Do 3pσ and 4fσ cross in LiH³⁺?

An electron in ℝ³ has H = −½Δ − 3/r_A − 1/r_B in atomic units, with A and B fixed R apart. In ξ = (r_A+r_B)/R and η = (r_B−r_A)/R, the level 3pσ has axial angular momentum m = 0, one node in ξ and one node in η, and 4fσ has m = 0, no node in ξ and 3 nodes in η (the names are those of the united atom). Are their energies E(R) ever equal?

Bounds are rounded outwards (lower ones down, upper ones up). The column "apart by at least" and the percentage come from the printed bounds.

3pσ starts from charge 4's 3p as −8/9 − (32/135)R². 2sσ and 3pσ never cross, so at large R they end at −9/8 (n = 2 on A) and −1/2 (n = 3 on A), 3pσ with parabolic numbers n₁ = 1, n₂ = 1. There it is about −1/2 − 1/R.
4fσ starts from charge 4's 4f as −1/2 − 0.004762R². 1sσ, 2pσ, 3dσ and 4fσ never cross, so at large R they end at −9/2 (n = 1 on A), −9/8 (n = 2 on A), −1/2 (n = 1 on B) and −1/2 (n = 3 on A) (in a tie B's state is lower, as it feels the larger neighbour), 4fσ with parabolic numbers n₁ = 0, n₂ = 2. There it is about −1/2 − 1/R − 3/R².
These series put 3pσ lower at small R and 4fσ lower at large R.

With E = −2p²/R², 2r_Ar_B(H−E) is the sum of X = −∂(ξ²−1)∂ + p²(ξ²−1) − 4Rξ on ξ > 1 and Y = −∂(1−η²)∂ + p²(1−η²) − 2Rη on |η| < 1. 3pσ pairs X's second eigenvalue α with Y's second β, and 4fσ the lowest with the fourth. As α + β grows with p and vanishes at the level, a level is above a trial energy exactly when its α + β > 0 there. On Laguerre and Legendre series, X and Y are diagonal plus a sum of squares. Dropping the squares beyond a cut gives exact floors under α and β, and zeroing the coefficients beyond it gives ceilings.
At R = 4 and p = 2.3, 3pσ has α ≤ −7.5 and β ≤ 6.1, so α + β ≤ −1.4; 4fσ has α ≥ −14.9 and β ≥ 15.2, so α + β ≥ 0.3. So 3pσ < −2(2.3/4)² < 4fσ.
At R = 6 and p = 3.5, 3pσ has α ≥ −8.3 and β ≥ 9.1, so α + β ≥ 0.8; 4fσ has α ≤ −19.9 and β ≤ 19.5, so α + β ≤ −0.4. So 4fσ < −2(3.5/6)² < 3pσ.
Hence they cross between 4 and 6. At 6, cuts at N Laguerre and L Legendre terms give:
N | L | 4fσ | 3pσ | apart by at least | time
3 | 5 | [−0.931, −0.641] | [−0.725, −0.642] | overlap | 10 ms
3 | 7 | [−0.730, −0.701] | [−0.660, −0.656] | 0.041 | 10 ms
3 | 9 | [−0.7047, −0.7043] | [−0.6568, −0.6564] | 0.0475 | 10 ms

Bisecting [4, 6], with cuts that enclose each level to 1/30 of their difference before rounding:
R | 3pσ | 4fσ | lower | N, L (each the larger of the two levels')
5 | [−0.6847, −0.6845] | [−0.6827, −0.6825] | 3pσ | 4, 10
5.5 | [−0.670, −0.669] | [−0.698, −0.697] | 4fσ | 3, 9
5.2 | [−0.679, −0.678] | [−0.690, −0.689] | 4fσ | 3, 9
5.1 | [−0.6815, −0.6813] | [−0.6864, −0.6862] | 4fσ | 4, 9
5.05 | [−0.6830, −0.6829] | [−0.6845, −0.6844] | 4fσ | 4, 10
5.02 | [−0.68395, −0.68393] | [−0.68337, −0.68335] | 3pσ | 4, 10
5.04 | [−0.68329, −0.68328] | [−0.68412, −0.68409] | 4fσ | 4, 10
5.03 | [−0.68362, −0.68360] | [−0.68374, −0.68372] | 4fσ | 4, 10
A crossing lies in [5.02, 5.03], a range of 0.20%. The product RE falls as R grows, by the virial theorem, so the energy there is between 5.03×(−0.68361)/5.02 ≥ −0.6850 and 5.02×(−0.68393)/5.03 ≤ −0.6825, using long cuts for 3pσ's floor at 5.03 and its ceiling at 5.02.

There, uncertified, 3pσ has kinetic energy 0.519, ⟨ξ⟩ = 1.56 and ⟨η⟩ = 0.41 in its eigenfunctions of X and Y, and 4fσ has 0.871, 1.28 and −0.15, so the slopes differ by 0.352/5.02 ≈ 0.070. Both have m = 0, yet the non-crossing rule fails, because α is a further conserved quantity: about −7.71 for 3pσ and −17.3 for 4fσ.

Since RE falls, on a stretch [x, y] the difference 3pσ − 4fσ is at least (y × 3pσ's floor at y − x × 4fσ's ceiling at x)/y:
on [11.37, 12], (11.37×0.62 − 12×0.582)/12 ≥ 0.00545;
on [10.69, 11.37], (10.69×0.63 − 11.37×0.586)/11.37 ≥ 0.00632;
on [9.94, 10.69], (9.94×0.644 − 10.69×0.592)/10.69 ≥ 0.00681;
on [9.13, 9.94], (9.13×0.66 − 9.94×0.598)/9.94 ≥ 0.00821;
on [8.28, 9.13], (8.28×0.678 − 9.13×0.606)/9.13 ≥ 0.00887;
on [7.47, 8.28], (7.47×0.694 − 8.28×0.617)/8.28 ≥ 0.00910;
on [6.78, 7.47], (6.78×0.703 − 7.47×0.628)/7.47 ≥ 0.0100;
on [6, 6.25], (6×0.704 − 6.25×0.651)/6.25 ≥ 0.0248.
With one more such stretch, not shown, that excludes a crossing from 6 to 12.